Foreseeing from small pieces where a 2-RDM bound needs help: 6 electrons in 7 orbitals of [H₃C···H···CN]⁺ with H1 1.20 Å from C2 and 1.46 Å from C6

The reacting complex [H₃C···H···CN]⁺, with H1 1.20 Å from C2 and 1.46 Å from C6, in a straight line. Its heavy atoms lie along y. Bond lengths in Å: C6–N 1.14. We keep 6 electrons in 7 localized RHF/cc-pVDZ orbitals, and freeze the other 16. Filled in the mean field: 1 = σ(C2–H1–C6), 2 = πx(C6–N), 3 = πz(C6–N). Empty: 4 = σ*(H1–C2), 5 = πx*(C6–N), 6 = πz*(C6–N), 7 = σ*(H1–C6).

H = Σ h_pq E_pq + ½ Σ (pq|rs)(E_pq E_rs − δ_qr E_ps), where E_pq = a_p†a_q + b_p†b_q, and a and b annihilate up and down electrons. Our bounds are for this finite model, defined by these rounded integrals, with h_pq = h_qp, (pq|rs) = (qp|rs) = (rs|pq) and all others zero. Repulsion integrals under 5 were replaced by their mean field. All energies are in millihartree.
h11 = −2773, h22 = −2873, h33 = −2873, h44 = −1581, h55 = −2503, h66 = −2503, h77 = −2447, h14 = −290, h17 = 257, h25 = −74, h36 = −74, h47 = 385
(11|11) = 575, (11|22) = 302, (11|33) = 302, (11|44) = 455, (11|55) = 321, (11|66) = 321, (11|77) = 573, (22|22) = 544, (22|33) = 500, (22|44) = 199, (22|55) = 539, (22|66) = 500, (22|77) = 394, (33|33) = 544, (33|44) = 199, (33|55) = 500, (33|66) = 539, (33|77) = 394, (44|44) = 615, (44|55) = 208, (44|66) = 208, (44|77) = 384, (55|55) = 563, (55|66) = 519, (55|77) = 419, (66|66) = 563, (66|77) = 419, (77|77) = 661
(12|12) = 10, (13|13) = 10, (14|14) = 98, (15|15) = 18, (16|16) = 18, (17|17) = 152, (23|23) = 22, (25|25) = 158, (26|26) = 16, (27|27) = 16, (35|35) = 16, (36|36) = 158, (37|37) = 16, (47|47) = 32, (56|56) = 22, (57|57) = 27, (67|67) = 27
(11|14) = 66, (11|17) = 57, (11|25) = 82, (11|36) = 82, (11|47) = 40, (22|14) = 56, (22|17) = −84, (22|25) = −28, (22|36) = −25, (22|47) = −32, (33|14) = 56, (33|17) = −84, (33|25) = −25, (33|36) = −28, (33|47) = −32, (44|14) = −84, (44|17) = 83, (44|25) = 38, (44|36) = 38, (44|47) = 48, (55|14) = 62, (55|17) = −91, (55|25) = −35, (55|36) = −31, (55|47) = −34, (66|14) = 62, (66|17) = −91, (66|25) = −31, (66|36) = −35, (66|47) = −34, (77|14) = 106, (77|17) = −22, (77|25) = 111, (77|36) = 111, (77|47) = 12
(12|15) = 12, (12|27) = −11, (12|57) = −15, (13|16) = 12, (13|37) = −11, (13|67) = −15, (14|17) = −13, (14|25) = 21, (14|36) = 21, (15|27) = −14, (15|45) = 6, (15|57) = −20, (16|37) = −14, (16|46) = 6, (16|67) = −20, (17|25) = −34, (17|36) = −34, (17|47) = 62, (23|56) = 20, (25|36) = 127, (25|47) = −6, (26|35) = 16, (27|57) = 19, (36|47) = −6, (37|67) = 19, (45|57) = −7, (46|67) = −7

We want to raise a lower bound on the energy E of the lowest singlet. In a large molecule, trying every condition would be too slow. Can small pieces of it, as in the method of increments, tell us which to add? The variational 2-RDM (two-electron reduced density matrix) lower bound, or bootstrap, is a semidefinite program. Its unknowns are the one- and two-body moments (expectation values), and it minimizes ⟨H⟩ under conditions that the true state meets. The moments that it finds, the minimizer, need not be those of any state. They can be taken real, and averaged over spin rotations and the changes of orbitals' signs that leave H unchanged. We start with the sum rules ⟨N⟩ = 6, ⟨E_pq N⟩ = 6⟨E_pq⟩ and ⟨S²⟩ = 0, and with ⟨O†O⟩ ≥ 0 for every O that removes two electrons (the P condition), adds two (Q) or moves one (G). At each step we try several further conditions, and keep the cheapest that gains at least half as much as the best.

For orbital 1, say, α1 = a1†a1, β1 = b1†b1, α1′ = 1 − α1, n1 = E11, m1 = 2 − n1, S1 is its spin, and z1, s1 and d1 project on zero, single and double occupation. A configuration lists the number of electrons in each orbital. The upper bound comes from a truncated configuration-interaction (CI) trial state, here multireference CISD (up to two electrons moved from 2220000 or 2110110), at −11157.437. Its main configurations, with their weights rounded down, are 2220000 91.0%, 2110110 2.3%, 2020200 1.7%, 2200020 1.7%, 0220002 1.2%, 0222000 0.46%. We build several such states with the help of full CI, which is affordable here, and pick one with a small error. Full CI also guides the search, by showing how much is left to gain. Numbers are computed in floating point unless they are called proved. Proved bounds are rounded outwards. Unproved energies and gains can be off by 1 in their last digit, as we round them so that they add up. Working uses the printed numbers, an expectation value given without working uses the unrounded moments, and a 0 may be a small number rounded.

We group each empty orbital with the filled one with which it has the largest exchange integral (pq|pq), which gives {1,4,7}, {2,5} and {3,6}. A piece is a few of these groups, with the other orbitals frozen at their mean-field occupations. P, Q and G are exact for two electrons or two holes, so the error starts with pairs of groups. We compare them with the lowest singlet of each such piece that has two to four empty orbitals.
piece | filled orbitals | largest integral that excites both | gap
{1,2,4,5,7} | σ(C2–H1–C6) and πx(C6–N) | (17|25) = −34 | 2.772
{1,3,4,6,7} | σ(C2–H1–C6) and πz(C6–N) | (17|36) = −34 | 2.772
{2,3,5,6} | πx(C6–N) and πz(C6–N) | (25|36) = 127 | 2.845
If these errors simply added, the whole bound's would be 8.389.

Step 1. P, Q and G give −11170.247, which leaves a gap of 12.810. We show a few of the moments, rounded, in units of 10⁻⁴. We mostly pick ones that differ a lot from the trial state's, or that a test below depends on.
moment | meaning | trial state | minimizer
m2 | holes in πx(C6–N) | 668 | 907
n4 | electrons in σ*(H1–C2) | 153 | 319
n7 | electrons in σ*(H1–C6) | 350 | 569
m1n4 | holes in σ(C2–H1–C6) times electrons in σ*(H1–C2) | 292 | 485
m1n7 | holes in σ(C2–H1–C6) times electrons in σ*(H1–C6) | 645 | 916
E74 | an electron from σ*(H1–C2) to σ*(H1–C6) | −191 | −334
E52E63 | electrons from πx(C6–N) to πx*(C6–N) and from πz(C6–N) to πz*(C6–N) | −2950 | −3216
Against the trial state, the minimizer changes the terms of H that move no electrons by +31.11. Among the others, it saves most on moving an electron from σ*(H1–C2) to σ*(H1–C6) (−9.97), then two electrons from πx(C6–N) and πz(C6–N) to πx*(C6–N) and πz*(C6–N) (−7.09), then a pair from σ(C2–H1–C6) to σ*(H1–C6) (−5.93).
With K = n4 + n5 + n6 + n7 electrons excited, ⟨K(K − 1)⟩/⟨K⟩ would be 1 for double excitations alone. It is 1.13 in the trial state and 1.47 in the minimizer, whose excitations come in larger bunches.

To find the numbered tests, we scan thousands of simple inequalities at the minimizer, and pick a few that it breaks, favouring short ones with a large estimated gain.

(1) An odd number of electrons in σ(C2–H1–C6), σ*(H1–C2) and σ*(H1–C6) leaves a net spin. With Y = m1 − n4 − n7 + 1 and T = S1 + S4 + S7, Y + 2Tz is odd, so its square is at least 1, and averaging over rotations gives 3Y² + 4T² ≥ 3.
⟨Y²⟩ = ⟨1 + 3 m1 − n4 − n7 + 2 z1 + 2 d4 + 2 d7 − 2 m1n4 − 2 m1n7 + 2 n4n7⟩ = 10000 + 3(628) − 319 − 569 + 2(304) + 2(88) + 2(203) − 2(485) − 2(916) + 2(89) = 9562
⟨T²⟩ = ⟨¾ s1 + ¾ s4 + ¾ s7 + 2 S1·S4 + 2 S1·S7 + 2 S4·S7⟩ = ¾(20) + ¾(144) + ¾(163) + 2(−7) + 2(−8) + 2(−60) ≈ 95
⟨3Y² + 4T² − 3⟩ = 3(9562) + 4(95) − 30000 = −934, which is impossible. The trial state gives 297.

(2) X = n4 + n7 − m1, the electrons in σ(C2–H1–C6), σ*(H1–C2) and σ*(H1–C6) less 2, takes integer values, so X² ≥ X.
⟨X⟩ = ⟨n4 + n7 − m1⟩ = 319 + 569 − 628 = 260
⟨X²⟩ = ⟨m1 + n4 + n7 + 2 z1 + 2 d4 + 2 d7 − 2 m1n4 − 2 m1n7 + 2 n4n7⟩ = 628 + 319 + 569 + 2(304) + 2(88) + 2(203) − 2(485) − 2(916) + 2(89) = 82
⟨½X(X − 1)⟩ = ½(82) − ½(260) = −89, which is impossible. The trial state gives 4.7.

Erdahl's T1 condition is ⟨O†O + OO†⟩ ≥ 0 for any sum O of products of three annihilators. The three-body terms cancel. T2 is like T1, but for products of a creator followed by two annihilators. Braces limit O to some orbitals. Doublet or quartet limits O to that spin.
A condition's cost is its number of Lagrange multipliers: one for an equation or inequality, and r(r + 1)/2 for each spin block with r rows, which makes 3724 for P, Q and G. Its gain is the rise in the bound when we add it and solve again. Its gain in its piece is defined in the same way, for the piece made of its own orbitals, with the conditions kept so far that lie there.
condition | cost | gain in its piece | gain
T1 on {2,3,5,6} | 220 | 0.825 | 1.698
quartet T2 on {2,3,5,6} | 300 | 0.825 | 1.195
T1 on {1,2,4,5,7} | 875 | 2.032 | 2.967
T1 on {1,3,4,6,7} | 875 | 2.032 | 2.967
quartet T2 on {1,2,4,5,7} | 1275 | 2.350 | 1.609
quartet T2 on {1,3,4,6,7} | 1275 | 2.350 | 1.609
We keep T1 on {2,3,5,6}, and the gap falls to 11.112.

Step 2.
moment | meaning | trial state | minimizer
z1 | σ(C2–H1–C6) empty | 220 | 294
m1m2 | holes in σ(C2–H1–C6) times holes in πx(C6–N) | 48 | 293
m1m3 | holes in σ(C2–H1–C6) times holes in πz(C6–N) | 48 | 293
m2n5 | holes in πx(C6–N) times electrons in πx*(C6–N) | 1045 | 1263
E52E63 | electrons from πx(C6–N) to πx*(C6–N) and from πz(C6–N) to πz*(C6–N) | −2950 | −3275
⟨K(K − 1)⟩/⟨K⟩ is 1.58, against 1.13 in the trial state.

The negative eigenvalues of the whole T1 matrix, over spin orbitals, add up to −1181 in those units, with most weight on products of the orbitals 147 (12%), 157 (9%), 167 (9%) and 125 (5%). Those of T2 add up to −5992, led by 1†17 (4%), 1†15 (3%), 1†16 (3%) and 1†12 (3%).

(3) W = S1·S2 − 2 S1·S6 vanishes unless σ(C2–H1–C6) has an unpaired electron. If only orbital 2 has one too, W ≥ −¾, and if only 6 has, W ≥ −½. If both have, W is −¼ in the quartet and ¼ ± ½√7 in the doublets. So, rounding down, W ≥ −(9/8) s1.
⟨(9/8) s1 + S1·S2 − 2 S1·S6⟩ = (9/8)(21) + (−21) − 2(21) ≈ −39, which is impossible. The trial state gives 46.

(4) X = m2 − n5, or 2 less the electrons in πx(C6–N) and πx*(C6–N), takes integer values, so X² ≥ X.
⟨X⟩ = ⟨m2 − n5⟩ = 846 − 768 = 78
⟨X²⟩ = ⟨m2 + n5 + 2 z2 + 2 d5 − 2 m2n5⟩ = 846 + 768 + 2(250) + 2(226) − 2(1263) = 40
⟨½X(X − 1)⟩ = ½(40) − ½(78) = −19, which is impossible. The trial state gives 16.3.

We can ask that a few orbitals have a positive reduced density matrix, with only the electron numbers and spins that the other orbitals can complete. Its higher moments are new unknowns, shared with any other condition on those orbitals.
condition | cost | gain in its piece | gain
quartet T2 on {2,3,5,6} | 300 | 0.000 | 0.157
T1 on {1,2,4,5,7} | 875 | 2.032 | 1.907
T1 on {1,3,4,6,7} | 875 | 2.032 | 1.907
density matrix of {2,3,5,6} | 902 | 2.020 | 2.186
quartet T2 on {1,2,4,5,7} | 1275 | 2.350 | 1.551
quartet T2 on {1,3,4,6,7} | 1275 | 2.350 | 1.551
The last addition has cut the gain of quartet T2 on {2,3,5,6} from 1.195 to 0.157. We keep T1 on {1,2,4,5,7}, and the gap falls to 9.205.

Step 3.
moment | meaning | trial state | minimizer
d6 | πz*(C6–N) doubly occupied | 197 | 233
m1m3 | holes in σ(C2–H1–C6) times holes in πz(C6–N) | 48 | 300
m1n6 | holes in σ(C2–H1–C6) times electrons in πz*(C6–N) | 50 | 338
E31E76 | electrons from σ(C2–H1–C6) to πz(C6–N) and from πz*(C6–N) to σ*(H1–C6) | 304 | 474
E52E63 | electrons from πx(C6–N) to πx*(C6–N) and from πz(C6–N) to πz*(C6–N) | −2950 | −3233
⟨K(K − 1)⟩/⟨K⟩ is 1.50, against 1.13 in the trial state.

(5) This tests the amplitude for moving two electrons from σ(C2–H1–C6) and πz*(C6–N) to πz(C6–N) and σ*(H1–C6) with the T2 operators u = b6†a3a6, v = b5†a3a5 and w = b7†a1a6, writing (u,v) for ⟨u†v + vu†⟩.
(u,u) = ⟨α3α6β6′ + α3′α6′β6⟩ = ⟨½ n6 − d6 + ⅔ S3·S6⟩ = ½(761) − 233 + ⅔(−175) ≈ 31
(v,v) = ⟨α3α5β5′ + α3′α5′β5⟩ = ⟨½ n5 − d5 + ⅔ S3·S5⟩ = ½(763) − 219 + ⅔(77) ≈ 214
(w,w) = ⟨α1α6β7′ + α1′α6′β7⟩ = ⟨½ n6 − ¼ m1n6 + ¼ m1n7 − ¼ n6n7 + ⅓ S1·S6 + ⅓ S1·S7 + ⅓ S6·S7⟩ = ½(761) − ¼(338) + ¼(817) − ¼(195) + ⅓(27) + ⅓(−8) + ⅓(−5) ≈ 456
(u,v) = ⟨−a5†b6†b5a6⟩ = ⟨⅔ S5·S6⟩ = ⅔(−123) = −82
(u,w) = ⟨−a3†b7†b6a1⟩ = ⟨−⅓ E31E76 − ⅙ E71E36⟩ = −⅓(474) − ⅙(−292) ≈ −109
(v,w) = 0
For O = 5u + 2v + w, (O,O) = 25(31) + 4(214) + 456 + 20(−82) + 10(−109) + 4(0) = −643, which is impossible. The trial state gives 155.

condition | cost | gain in its piece | gain
quartet T2 on {2,3,5,6} | 300 | 0.000 | 0.042
T1 on {1,3,4,6,7} | 875 | 2.032 | 1.529
density matrix of {2,3,5,6} | 902 | 2.020 | 1.259
quartet T2 on {1,2,4,5,7} | 1275 | 0.506 | 0.447
quartet T2 on {1,3,4,6,7} | 1275 | 2.350 | 1.115
We keep T1 on {1,3,4,6,7}, and the gap falls to 7.676.

Step 4.
moment | meaning | trial state | minimizer
m2 | holes in πx(C6–N) | 668 | 792
z1 | σ(C2–H1–C6) empty | 220 | 262
S1·S6 | spin correlation of σ(C2–H1–C6) and πz*(C6–N) | 2 | 18
S2·S3 | spin correlation of πx(C6–N) and πz(C6–N) | −86 | −137
E52E63 | electrons from πx(C6–N) to πx*(C6–N) and from πz(C6–N) to πz*(C6–N) | −2950 | −3166
Against the trial state, the minimizer changes the terms of H that move no electrons by +16.78. Among the others, it saves most on moving two electrons from πx(C6–N) and πz(C6–N) to πx*(C6–N) and πz*(C6–N) (−5.98), then a pair from πx(C6–N) to πx*(C6–N) (−3.65), then a pair from πz(C6–N) to πz*(C6–N) (−3.65).

The negative eigenvalues of T1 add up to −206, led by 147 (9%), 235 (6%), 236 (6%) and 125 (6%). Those of T2 add up to −2104, led by 1†17 (4%), 5†25 (4%), 6†36 (4%) and 1†12 (3%).

(6) This tests the spins and occupations of πx(C6–N), πz(C6–N) and πz*(C6–N) with the T2 operators u = b1†a1a3, v = b2†a2a3 and w = b6†a3a6.
(u,u) = ⟨α1β1′α3 + α1′β1α3′⟩ = ⟨½ m1 − z1 + ⅔ S1·S3⟩ = ½(582) − 262 + ⅔(−34) ≈ 6.3
(v,v) = ⟨α2β2′α3 + α2′β2α3′⟩ = ⟨½ m2 − z2 + ⅔ S2·S3⟩ = ½(792) − 232 + ⅔(−137) ≈ 73
(w,w) = ⟨α3α6β6′ + α3′α6′β6⟩ = ⟨½ n6 − d6 + ⅔ S3·S6⟩ = ½(763) − 225 + ⅔(−167) ≈ 45
(u,v) = ⟨−a1†b2†b1a2⟩ = ⟨⅔ S1·S2⟩ = ⅔(−34) ≈ −22.7
(u,w) = ⟨a1†b6†b1a6⟩ = ⟨−⅔ S1·S6⟩ = −⅔(18) = −12
(v,w) = ⟨a2†b6†b2a6⟩ = ⟨−⅔ S2·S6⟩ = −⅔(79) ≈ −53
For O = 2u + v + w, (O,O) = 4(6.3) + 73 + 45 + 4(−22.7) + 4(−12) + 2(−53) ≈ −102, which is impossible. The trial state gives 52.

T2′ extends T2 by letting each of its two squares add its own single annihilators, on any of the same orbitals, to O.
condition | cost | gain in its piece | gain
density matrix of {2,3,5,6} | 902 | 2.020 | 0.936
quartet T2 on {1,2,4,5,7} | 1275 | 0.506 | 0.099
quartet T2 on {1,3,4,6,7} | 1275 | 0.506 | 0.099
T2′ on {2,3,5,6} | 2928 | 1.173 | 0.073
T2′ on {1,2,4,5,7} | 10455 | 0.714 | 0.786
T2′ on {1,3,4,6,7} | 10455 | 0.714 | 0.786
We keep the density matrix of {2,3,5,6}, and the gap falls to 6.740.

Step 5.
moment | meaning | trial state | minimizer
m2 | holes in πx(C6–N) | 668 | 757
m3 | holes in πz(C6–N) | 668 | 757
z1 | σ(C2–H1–C6) empty | 220 | 263
S1·S5 | spin correlation of σ(C2–H1–C6) and πx*(C6–N) | 2 | 20
E71² | a pair from σ(C2–H1–C6) to σ*(H1–C6) | −2183 | −2390

(7) The spin of πx*(C6–N) can couple to σ(C2–H1–C6) only while that holds one electron, and S1·S5 is −¾ in a singlet and ¼ in a triplet. So S1·S5 ≤ ¼ s1.
⟨¼ s1 − S1·S5⟩ = ¼(54) − 20 = −6.5, which is impossible. The trial state gives 13.2.

condition | cost | gain in its piece | gain
quartet T2 on {2,3,5,6} | 300 | 0.000 | 0.000
quartet T2 on {1,2,4,5,7} | 1275 | 0.506 | 0.132
T2′ on {2,3,5,6} | 2928 | 0.000 | 0.000
T2′ on {1,2,4,5,7} | 10455 | 0.714 | 0.575
T2′ on {1,3,4,6,7} | 10455 | 0.714 | 0.575
We keep T2′ on {1,2,4,5,7}, and the gap falls to 6.165.

Step 6.
moment | meaning | trial state | minimizer
d5 | πx*(C6–N) doubly occupied | 197 | 218
m1 | holes in σ(C2–H1–C6) | 501 | 590
z1 | σ(C2–H1–C6) empty | 220 | 258
m1m3 | holes in σ(C2–H1–C6) times holes in πz(C6–N) | 48 | 162
E63² | a pair from πz(C6–N) to πz*(C6–N) | −2638 | −2850

The negative eigenvalues of T1 add up to −133, led by 236 (12%), 127 (8%), 336 (7%) and 167 (7%). Those of T2 add up to −1132, led by 6†36 (6%), 1†17 (5%), 1†13 (4%) and 1†16 (4%).

(8) This tests the spins and occupations of πx(C6–N), πz(C6–N) and πx*(C6–N) with the T2 operators u = b1†a1a2, v = b5†a2a5 and w = b3†a2a3.
(u,u) = ⟨α1β1′α2 + α1′β1α2′⟩ = ⟨½ m1 − z1 + ⅔ S1·S2⟩ = ½(590) − 258 + ⅔(−32) ≈ 15.7
(v,v) = ⟨α2α5β5′ + α2′α5′β5⟩ = ⟨½ n5 − d5 + ⅔ S2·S5⟩ = ½(724) − 218 + ⅔(−161) ≈ 37
(w,w) = ⟨α2α3β3′ + α2′α3′β3⟩ = ⟨½ m3 − z3 + ⅔ S2·S3⟩ = ½(753) − 224 + ⅔(−107) ≈ 81
(u,v) = ⟨a1†b5†b1a5⟩ = ⟨−⅔ S1·S5⟩ = −⅔(12) = −8
(u,w) = ⟨a1†b3†b1a3⟩ = ⟨−⅔ S1·S3⟩ = −⅔(−35) ≈ 23.3
(v,w) = ⟨−a3†b5†b3a5⟩ = ⟨⅔ S3·S5⟩ = ⅔(64) ≈ 43
For O = 5u + 4v − 3w, (O,O) = 25(15.7) + 16(37) + 9(81) + 40(−8) − 30(23.3) − 24(43) = −337.5, which is impossible. The trial state gives 345.

condition | cost | gain in its piece | gain
quartet T2 on {2,3,5,6} | 300 | 0.000 | 0.000
quartet T2 on {1,2,4,5,7} | 1275 | 0.000 | 0.000
quartet T2 on {1,3,4,6,7} | 1275 | 0.506 | 0.058
T2′ on {1,3,4,6,7} | 10455 | 0.714 | 0.528
We keep T2′ on {1,3,4,6,7}, and the gap falls to 5.637.

At three of the six steps, a condition with the largest gain in its piece also gained most in the whole. These six additions cost 23782. Leaving out each addition in turn would lose 0.000, 0.017, 0.017, 0.689, 0.528 and 0.528. So T1 on {2,3,5,6} could now be dropped. For comparison, P, Q and G would leave 6.665 with all of T1 at a cost of 6958, or 3.271 with all of T2′ at a cost of 74781.

For the conditions that we kept, the Lagrange multipliers write H as a constant plus terms with nonnegative expectation values (a sum-of-squares certificate, too long to print). Rounding them and the trial state, checking in exact arithmetic and rounding the result outwards proves −11163.074 ≤ E ≤ −11157.436.
Evaluating the certificate in the trial state shows where the remaining gap is, rounded so as to add up: 0.698 in P, 0.233 in Q, 2.180 in G, 0.260 in T1 on {1,2,4,5,7}, 0.260 in T1 on {1,3,4,6,7}, 0.818 in the density matrix of {2,3,5,6}, 0.594 in T2′ on {1,2,4,5,7} and 0.594 in T2′ on {1,3,4,6,7}. The other condition has under 0.001. Full CI gives −11159.739, so 2.302 of the gap is the trial state's own error.